A hexagon in the magnetic field B = 0.8

The vertices are (0, 0), (8, 1), (9, 3), (8, 4), (5, 4) and (0, 3). Bound the lowest eigenvalue λ₁ of the continuum (−i∇ − A)², with curl A = B and hard walls.

Bounds, including that on |A|, are rounded outwards (lower ones down, upper ones up). Percentages come from the printed bounds.

The flux is 0.8×27/2π = 3.44 quanta. Take A = B(0.1x − 0.8y + 1.2, 0.2x − 0.1y − 0.6).

corner | A/B | squared
(0, 0) | (1.2, −0.6) | 1.8
(8, 1) | (1.2, 0.9) | 2.25
(9, 3) | (−0.3, 0.9) | 0.9
(8, 4) | (−1.2, 0.6) | 1.8
(5, 4) | (−1.5, 0) | 2.25
(0, 3) | (−1.2, −0.9) | 2.25

So |A| ≤ 1.5B, and by the triangle inequality no √λₙ moves faster than 1.5 per unit of B. If the bound so carried for level n exceeds Ritz value n − 1, Lehmann–Goerisch restores tight lower bounds below n. Each step thus spends at least one level. At B = 0, where Lehmann–Goerisch starts the chain from Liu's bound on a higher level, 1.0831 ≤ λ₁ ≤ 1.0832. Each row carries one bound to the next field, checks it against the Ritz value below it, and encloses λ₁ there.

at the old B | new B | carried bound | Ritz | λ₁
λ₁₇ ≥ 10.22 | 0.08 | (√10.22 − 0.12)² ≥ 9.467 | λ₁₆ ≤ 9.425 | 1.085 to 1.086
λ₁₅ ≥ 9.202 | 0.095 | (√9.202 − 0.0225)² ≥ 9.065 | λ₁₄ ≤ 8.996 | 1.085 to 1.086
λ₁₄ ≥ 8.918 | 0.13 | (√8.918 − 0.0525)² ≥ 8.607 | λ₁₃ ≤ 8.568 | 1.088 to 1.089
λ₁₃ ≥ 8.513 | 0.24 | (√8.513 − 0.165)² ≥ 7.577 | λ₁₂ ≤ 7.539 | 1.100 to 1.101
λ₁₂ ≥ 7.487 | 0.27 | (√7.487 − 0.045)² ≥ 7.242 | λ₁₁ ≤ 7.202 | 1.104 to 1.105
λ₁₁ ≥ 7.150 | 0.37 | (√7.150 − 0.15)² ≥ 6.370 | λ₁₀ ≤ 6.329 | 1.123 to 1.124
λ₁₀ ≥ 6.298 | 0.47 | (√6.298 − 0.15)² ≥ 5.567 | λ₉ ≤ 5.535 | 1.147 to 1.148
λ₉ ≥ 5.518 | 0.5 | (√5.518 − 0.045)² ≥ 5.308 | λ₈ ≤ 5.284 | 1.155 to 1.156
λ₈ ≥ 5.252 | 0.565 | (√5.252 − 0.0975)² ≥ 4.814 | λ₇ ≤ 4.762 | 1.175 to 1.176
λ₇ ≥ 4.756 | 0.645 | (√4.756 − 0.12)² ≥ 4.247 | λ₆ ≤ 4.228 | 1.202 to 1.203
λ₆ ≥ 4.217 | 0.69 | (√4.217 − 0.0675)² ≥ 3.944 | λ₅ ≤ 3.928 | 1.219 to 1.220
λ₅ ≥ 3.905 | 0.8 | (√3.905 − 0.165)² ≥ 3.280 | λ₄ ≤ 2.902 | 1.26569 to 1.26572

After 12 steps with 616 quintic functions (2.5 s), 1.26569 ≤ λ₁ ≤ 1.26572, a width of 0.016% of the magnetic shift, which is about 1.26572 − 1.0831 = 0.18262. Also 1.620 ≤ λ₂ ≤ 1.621 and 2.159 ≤ λ₃ ≤ 2.161. The Landau bound λ₁ ≥ B reaches 63% of λ₁, and the diamagnetic bound, which is the field-free 1.0831, reaches 86%. Uncertified, the field-free state has the position covariance C ≈ [2.16, 0.253; 0.253, 0.377], so its shift B² det C/tr C ≈ 0.189 in the best linear gauge is 1.03 times the true one.